Rydberg blockade on a 19-site patch of the Lieb lattice, at detuning Δ = 4

19 atoms sit on a square grid of spacing 1 (dots are empty):
  .  .  .  1  .  .  .
  .  2  3  4  .  .  .
  .  5  .  6  .  .  .
  7  8  9 10 11 12 13
  .  .  . 14  . 15  .
  .  .  . 16 17 18  .
  .  .  . 19  .  .  .
A radius of 1.6 blockades 34 pairs. No such pair may be doubly excited. In units of half the Rabi frequency, H = −Σ σˣᵢ − Δk on the allowed configurations, where k counts excited atoms and Δ = 4. Bound the lowest energy E₀.

Bounds, including those on Hψ/ψ, ⟨k⟩ and the cliques' levels, are rounded outwards (lower ones down, upper ones up). Widths come from the printed bounds.

Keeping the blockade only inside the cliques {1,3,4}, {2}, {5,7,8}, {6,9}, {10,11,14}, {12,13,15}, {16,17,19}, {18} enlarges the space, which can only lower the energy. Each clique is then a superatom whose drive grows as √size, with lowest level −(4 + √(16 + 4×3))/2 > −4.646, −(4 + √(16 + 4×2))/2 > −4.45 and −(4 + √(16 + 4×1))/2 > −4.237, so E₀ ≥ −5×4.646 − 4.45 − 2×4.237 = −36.154.

Off-diagonal elements are ≤ 0, so E₀ ≥ min Hψ/ψ for any ψ > 0 (Barta). The N(k) configurations with k excitations leave at most F(k) atoms free to be excited. Take ψ = 1.8ᵏ. Then Hψ/ψ (last column) is lowest for an excited set that leaves the most free:
k | N | such a set | its free atoms | F | −k/1.8 − 4k − 1.8F ≥
0 | 1 | {} | {1…19} | 19 | −34.2
1 | 19 | {1} | {2,5…19} | 16 | −33.36
2 | 137 | {1,2} | {6…19} | 14 | −34.32
3 | 481 | {1,2,7} | {6,9…19} | 12 | −35.27
4 | 882 | {1,2,7,13} | {6,9,10,11,14,16,17,18,19} | 9 | −34.43
5 | 848 | {1,2,7,13,18} | {6,9,10,11,14,16,19} | 7 | −35.38
6 | 416 | {1,2,7,13,18,19} | {6,9,10,11,14} | 5 | −36.34
7 | 96 | {1,2,6,7,14,18,19} | {12,13} | 2 | −35.49
8 | 8 | {1,2,6,7,12,14,18,19} | {} | 0 | −36.45
So this ψ gives E₀ ≥ −36.45. From above, ψ = 5.6ᵏ weights the rows by N×31.36ᵏ, mostly k = 6 (3.7%), k = 7 (26.6%) and k = 8 (69.5%). The unrounded weights give ⟨k⟩ ≥ 7.653, so E₀ ≤ −(4 + 2/5.6)⟨k⟩ ≤ −33.34.

Now let ψ be any function of k. Barta gives E₀ ≥ −35.98 if every ratio r(k) = ψ(k+1)/ψ(k) has F(k)r(k) ≤ 35.98 − 4k − k/r(k−1). Rounding each down:
  r(0) = 35.98/19 → 1.893
  r(1) = (35.98 − 4 − 1/1.893)/16 → 1.965
  r(2) = (35.98 − 8 − 2/1.965)/14 → 1.925
  r(3) = (35.98 − 12 − 3/1.925)/12 → 1.868
  r(4) = (35.98 − 16 − 4/1.868)/9 → 1.982
  r(5) = (35.98 − 20 − 5/1.982)/7 → 1.922
  r(6) = (35.98 − 24 − 6/1.922)/5 → 1.771
  r(7) = (35.98 − 28 − 7/1.771)/2 → 2.013
and finally 35.98 − 32 − 8/2.013 ≈ 0.0058 ≥ 0. This is a tridiagonal eigenproblem with squared off-diagonals (k+1)F(k) = 19, 32, 42, 48, 45, 42, 35, 16. Rayleigh's upper bound replaces F(k) by its mean (k+1)N(k+1)/N(k), giving 19, 2²×137/19 ≈ 28.8, 3²×481/137 ≈ 31.6, 4²×882/481 ≈ 29.3, 5²×848/882 ≈ 24.0, 6²×416/848 ≈ 17.7, 7²×96/416 ≈ 11.3, 8²×8/96 ≈ 5.33.

Or each excited atom brings its own factor:
atoms | neighbours | factor | true occupation ≈
1, 7, 13, 19 | 1: {3,4} | 2.23 | 0.71
2, 18 | 2: {3,5} | 3.84 | 0.95
4, 8, 12, 16 | 4: {1,3,6} | 2.22 | 0.22
10 | 10: {6,9,11,14} | 0.2 | 0.0002
3, 5, 15, 17 | 3: {1,2,4,5,6} | 0.21 | 0.0001
6, 9, 11, 14 | 6: {3,4,9,10,11} | 2.18 | 0.47
Of the 2888 configurations, none is worse than the first of these three:
  {4,5,10,15,16} excited, none free: −20 − 2/2.22 − 2/0.21 − 1/0.2 ≥ −35.425
  {4,5,10,15} excited, {16,19} free: −16 − 1/2.22 − 2/0.21 − 1/0.2 − 2.22 − 2.23 ≥ −35.425
  {3,10,15} excited, {7,8,16,19} free: −12 − 2/0.21 − 1/0.2 − 2×2.23 − 2×2.22 ≥ −35.424
So E₀ ≥ −35.425, against −36.45 with one factor.

Barta's and Rayleigh's bounds, each optimized separately, with parameters counted after symmetry and widths relative to the 2.3282 that driving provably gains below −32:
  ψ(k), from the two tridiagonal eigenvalues (8 parameters): [−35.9765, −33.3596], 112%
  a factor per excited atom (6 parameters): [−35.2374, −34.1371], 47%
  × a function of k (13 parameters): [−35.1838, −34.1382], 45%
  × a factor per free atom (17 parameters, 0.2 s): [−34.4110, −34.2966], 4.9%
  × pair factors at distance 2 in the blockade graph (28 parameters, 0.3 s): [−34.3944, −34.2983], 4.1%
  eigenvector (all 2888 configurations): [−34.3283, −34.3282]

Eigenvectors also give E₀ ≥ −32.4632 at Δ = 3.75 and −36.2069 at 4.25. By concavity in Δ, the ground state's ⟨k⟩ lies between 4(34.3282 − 32.4632) = 7.46 and 4(36.2069 − 34.3282) = 7.5148. So a measurement finds one of the 8 maximum independent sets with probability ≥ ⟨k⟩ − 7 ≥ 0.46 (numerically 0.59).